Extinction rate of a population with infection, infection at distance 2, erosion and triplet annihilation

Each site of an infinite chain is empty (0) or holds a particle (1). Strings of adjacent sites change as follows, with * for any site, which stays as it is:
1 → 0 at rate 1
10 → 11 and 01 → 11 at rate 0.5 each
1*0 → 1*1 and 0*1 → 1*1 at rate 0.25 each
10 → 00 and 01 → 00 at rate 0.75 each
111 → 000 at rate 2
Bound the gap α above the empty state: the supremum of the rates at which the mean particle number decays exponentially from every finite start.

Bounds are rounded outwards (lower ones down, upper ones up). Percentages come from the printed bounds.

Let [w] count the occurrences of a pattern w, with * for any site, and let a prime denote the expected rate of change. Empty sites can be eliminated, as in [10] = [1] − [11]. Then
[1]′ = −[1] + 0.5[11] − 0.5[1*1] − 6[111]
[11]′ = [1] − 4[11] + [1*1] − 4[111] + 0.5[1**1] − 0.25[1*11] − 0.25[11*1] − 4[1111]
[1*1]′ = 0.5[1] + [11] − 5.5[1*1] − 1.5[111] + [1**1] + 0.25[1*11] + 0.25[11*1] − 4[1111] + 0.5[1***1] − 0.5[1*1*1] − 2[1*111] − 2[111*1]
[111]′ = 1.5[11] + [1*1] − 9[111] + 0.75[1*11] + 0.75[11*1] − 4[1111] + 0.25[1**11] − 0.25[1*111] + 0.25[11**1] − 0.25[111*1] − 4[11111]

Lower bounds. These equations need not close. It is enough to find a combination F, at least a multiple of the particle number, with F′ ≤ −γF in every finite configuration; then α ≥ γ.
- F = [1] has F′ = −[1] + 0.5[11] − 0.5[1*1] − 6[111]. On the configurations 1, 11, 101, 111, 1001, 1011, 1101, 1111, −F′/F is 1.00, 0.75, 1.25, 2.83, 1.00, 1.00, 1.00, 3.88. In general −F′ − 0.75F = 0.25[010] + 0.5[101] + 6.25[111] ≥ 0, so α ≥ 0.75.
- F = 8[1] + [11] has F′ = −7[1] − 3[1*1] − 52[111] + 0.5[1**1] − 0.25[1*11] − 0.25[11*1] − 4[1111]. On the configurations 1, 11, 101, 111, 1001, 1011, 1101, 1111, −F′/F is 0.88, 0.82, 1.06, 2.92, 0.84, 0.95, 0.95, 4.06. In general −F′ − 0.79F = 0.035[1] + 0.145[010] + 3[101] + 54.855[111] + 0.5[0001] + 0.25[0101] + 0.25[1010] + 4[1111] ≥ 0, so α ≥ 0.79.
- F = 6[1] − [1*1] − 2[111] = 3[1] + 2[01] + [001] + 3[011] has F′ = −6.5[1] − [11] + 0.5[1*1] − 16.5[111] − [1**1] − 1.75[1*11] − 1.75[11*1] + 12[1111] − 0.5[1***1] − 0.5[1**11] + 0.5[1*1*1] + 2.5[1*111] − 0.5[11**1] + 2.5[111*1] + 8[11111]. On the configurations 1, 11, 101, 111, 1001, 1011, 1101, 1111, −F′/F is 1.08, 1.17, 1.14, 2.50, 1.17, 1.34, 1.34, 2.97. In general −F′ − 1.08F = 0.02[1] + 0.74[11] + 0.26[011] + 0.58[101] + 17.5[0111] + [1001] + 2.75[1011] + 0.75[1101] + 2[00111] + 2[01101] + 12[01111] + 0.5[10001] + [10011] + [11001] + 1.5[11011] ≥ 0, so α ≥ 1.08.

Upper bounds. Ending the process once its particles span more than 3 sites only speeds the decay. The shapes 1, 11, 101, 111 then have the generator G = [[−4,1,0.5,0], [3.5,−5.5,0,1.5], [5,0,−7.5,1], [0,3.5,1,−8.5]]. The vector f = (24, 34, 26, 22) has −Gf = (49, 70, 53, 42) ≤ 2.06f, so α ≤ 2.06. Widths 2, 4, 6, 9, 12 with f optimized give 2.74, 1.73, 1.494, 1.423, 1.4119 (the last in 5 s).

An F with F′ ≥ −γF likewise gives α ≤ γ. Linear programs over the patterns up to each length, verified in integers, give:
length | α ≥ | α ≤ | seconds
1 | 0.750 | 7.00 | 0.2
2 | 0.797 | 2.81 | 0.2
3 | 1.13 | 2.16 | 0.2
4 | 1.359 | 1.72 | 0.2
5 | 1.399 | 1.54 | 0.4
6 | 1.4077 | 1.468 | 0.7
8 | 1.4098 | 1.424 | 14

So 1.4098 ≤ α ≤ 1.4119, a width of 0.15% of the upper bound. Counts of single sites reach 53% of the upper bound.